A moment bootstrap for the Hubbard model on the anisotropic triangular lattice at n = 1

Spin-½ electrons move on an infinite two-dimensional lattice. The bond vectors, in the lattice basis, are of two types:
  α (sides): (1,0), (0,1), with t = 1
  β (one diagonal): (1,1), with t = 0.8
Each site has six bonds.

  H = −Σ_bonds t T_ij + Σ_sites U d_i,

with T_ij = Σ_σ (c†_iσ c_jσ + h.c.), n_i = n_i↑ + n_i↓ and d_i = n_i↑ n_i↓. Here U = 8. There is n = 1 electron per site, and e is the ground-state energy per site. Which families of operators raise the lower bound on e most?

Bounds on e are rounded outwards (lower ones down, upper ones up). Gaps and percentages come from the rounded bounds.

For any operators O_a, the matrix ⟨O_a† O_b⟩ is positive semidefinite. The expectation values (moments) of a ground state averaged over the symmetries of H obey this. So the least energy of all symmetric moments that do, and that have the given density, is a lower bound, which a sum of squares certifies. Sites are named by position, so 10 is the site at (1,0). The equation of motion
  [c↑(11), H] = −0.8 [c↑(00) + c↑(22)] − [c↑(01) + c↑(10) + c↑(12) + c↑(21)] + 8 n↓(11) c↑(11)
suggests which O to try.

Positive density matrices on single bonds, kept throughout, give e ≥ −3.9465. At that optimum the amplitudes g = ⟨c†_i↑ c_j↑⟩ around a site have Σg² = 6 × 0.4709² ≈ 1.330, above Pauli's limit ⟨n↑⟩(1 − ⟨n↑⟩) = 0.500 × 0.500 ≈ 0.250. Operators are taken from windows: those of radius 0 and 1, counted in bonds, around the sites 00 01 02 10 11 12 hold 6 and 18 sites. Taking as O every c_i and c†_i in the largest window gives −1.8442. That optimum has Σg² = 4 × 0.177² + 2 × 0.174² ≈ 0.186. The site is empty, spin up, spin down or doubly occupied with probabilities 0.016, 0.484, 0.484 and 0.016, for which Cauchy–Schwarz allows 0.484(√0.016 + √0.016)² ≈ 0.031, so no state has these moments. Adding b_iσ = (2n_i,−σ − 1)c_iσ gives −0.9176.

Upper bounds come from trial states. Uncorrelated sites, filled at random so as to minimize just the on-site terms, have energy 0. A Hartree–Fock state in a doubled cell (local spins up to 0.45, hardly any net spin) gives e ≤ −0.4658. Separate strips holding 5/6 of the bonds, in matrix-product states of bond dimension 120, give e ≤ −0.4753. A gap is the distance from a lower bound to −0.4753, relative to the energy 0.4753 gained over the uncorrelated sites.

Each round now tries every remaining family and keeps the best. One-site operators fill the window of radius 1, and the others that of radius 0, which has 9 bonds. Here a pair i, j is a bond; a triple i, j, k is any three connected sites; l is two bonds from i; ñ_i = n_i − 1; S is the spin. Adjoints and all spin components are included. The 4-site ρ is the density matrix of the sites 00 01 10 11. A ground state also has ⟨[H, O]⟩ = 0, which is tried for number-conserving O of low degree whose equation needs no new moments. Each entry is the rise of the rounded lower bound, in percent of the distance 0.4423 from −0.9176 to the upper bound, and 0 stands for anything under 0.05.
family | new moments at first | round 1 | round 2 | round 3 | round 4 | round 5 | round 6
{n_i, n_i², S_i, c†_i c_j} | 184 | 0 | 0 | 0 | 0 | 0 | 0
{c_i c_i, c_i c_j} | 69 | 0 | 0 | 0 | 0 | 0 | 0
ñ_i c_j | 135 | 3.1 | 1.1 | 0.5 | 0.4 | 0.6 | kept
S_i c_j | 163 | 21.8 | kept | kept | kept | kept | kept
c†_i c_j c_j | 139 | 0.7 | 0.9 | 0.6 | 0.4 | kept | kept
S_i b_j | 163 | 12.8 | 7.8 | kept | kept | kept | kept
c_i c_j c_k | 234 | 0 | 0 | 0 | 0 | 0 | 0
c†_i c_l | 31 | 0 | 0 | 0 | 0 | 0 | 0
c_i c_l | 18 | 0 | 0 | 0 | 0 | 0 | 0
S_i c_l | 138 | 1.0 | 3.4 | 3.6 | kept | kept | kept
4-site ρ | 283 | 1.5 | 0.7 | 0.8 | 0.4 | 0.5 | 0.3
⟨[H, O]⟩ = 0 | 0 | no equations | no equations | no equations | no equations | 0.1 | 0.2
Once S_i c_j is in, the gain from S_i c_l grows from 1.0% to 3.4%.

In the ladder each row adds to those above it. The last columns are some uncertified means at one optimum. Sums and limits use their unrounded values.
added | moments | largest matrix | seconds for this solve alone | lower bound | gap | d_i | T_ij on α | T_ij on β | S_i·S_j on α | S_i·S_j on β | Σg² | its Cauchy–Schwarz limit
bonds only | 18 | 4 | <0.1 | −3.9465 | 730% | 0.166 | 1.884 | 1.884 | −0.501 | −0.501 | 1.330 | 0.222
c_i | 35 | 18 | <0.1 | −1.8442 | 288% | 0.016 | 0.708 | 0.697 | −0.726 | −0.722 | 0.186 | 0.031
b_i | 69 | 36 | <0.1 | −0.9176 | 93% | 0.066 | 0.547 | 0.443 | −0.448 | −0.414 | 0.099 | 0.115
S_i c_j | 232 | 54 | 0.2 | −0.8212 | 73% | 0.077 | 0.553 | 0.413 | −0.190 | −0.092 | 0.098 | 0.130
S_i b_j | 481 | 72 | 0.6 | −0.7866 | 65% | 0.081 | 0.555 | 0.402 | −0.182 | −0.071 | 0.097 | 0.135
S_i c_l | 663 | 82 | 1 | −0.7707 | 62% | 0.082 | 0.546 | 0.417 | −0.169 | −0.068 | 0.096 | 0.137
c†_i c_j c_j | 928 | 100 | 2 | −0.7690 | 62% | 0.082 | 0.544 | 0.417 | −0.167 | −0.067 | 0.096 | 0.137
ñ_i c_j | 1238 | 118 | 3 | −0.7662 | 61% | 0.081 | 0.544 | 0.412 | −0.167 | −0.062 | 0.095 | 0.136
4-site ρ | 1413 | 118 | 5 | −0.7647 | 61% | 0.082 | 0.544 | 0.412 | −0.167 | −0.063 | 0.095 | 0.137
all the others at once | 1724 | 118 | 8 | −0.7636 | 61% | 0.081 | 0.544 | 0.405 | −0.168 | −0.064 | 0.095 | 0.136
A spin with six neighbours has Σ_j S_i·S_j ≥ −2. In the row 'b_i', a site holds a spin with probability 0.868, which allows −1.736, yet the sum is −2.619. The later rows respect this to 0.01.

From the bound −0.7647 after round 6, leaving out c_i costs 0.2766; b_i costs 0.2436; S_i c_j costs 0.0458; S_i b_j costs 0.0286; S_i c_l costs 0.0122; c†_i c_j c_j costs 0.0026; ñ_i c_j costs 0.0023; 4-site ρ costs 0.0015.

The gap 0.2883 of the best bound splits among the terms of H by the difference of their uncertified means:
term | coefficient per site | mean in the bound | in the best trial state | part of the gap
d_i | 8 | 0.0812 | 0.0478 | −0.267
T_ij on α bonds | −2 | 0.5444 | 0.4145 | 0.260
T_ij on β bonds | −0.8 | 0.4050 | 0.0360 | 0.295

Result: −0.7636 ≤ e ≤ −0.4753, a gap of 61%. The best mean-field energy found, −0.4658, is too high by 0.0095 to 0.2978.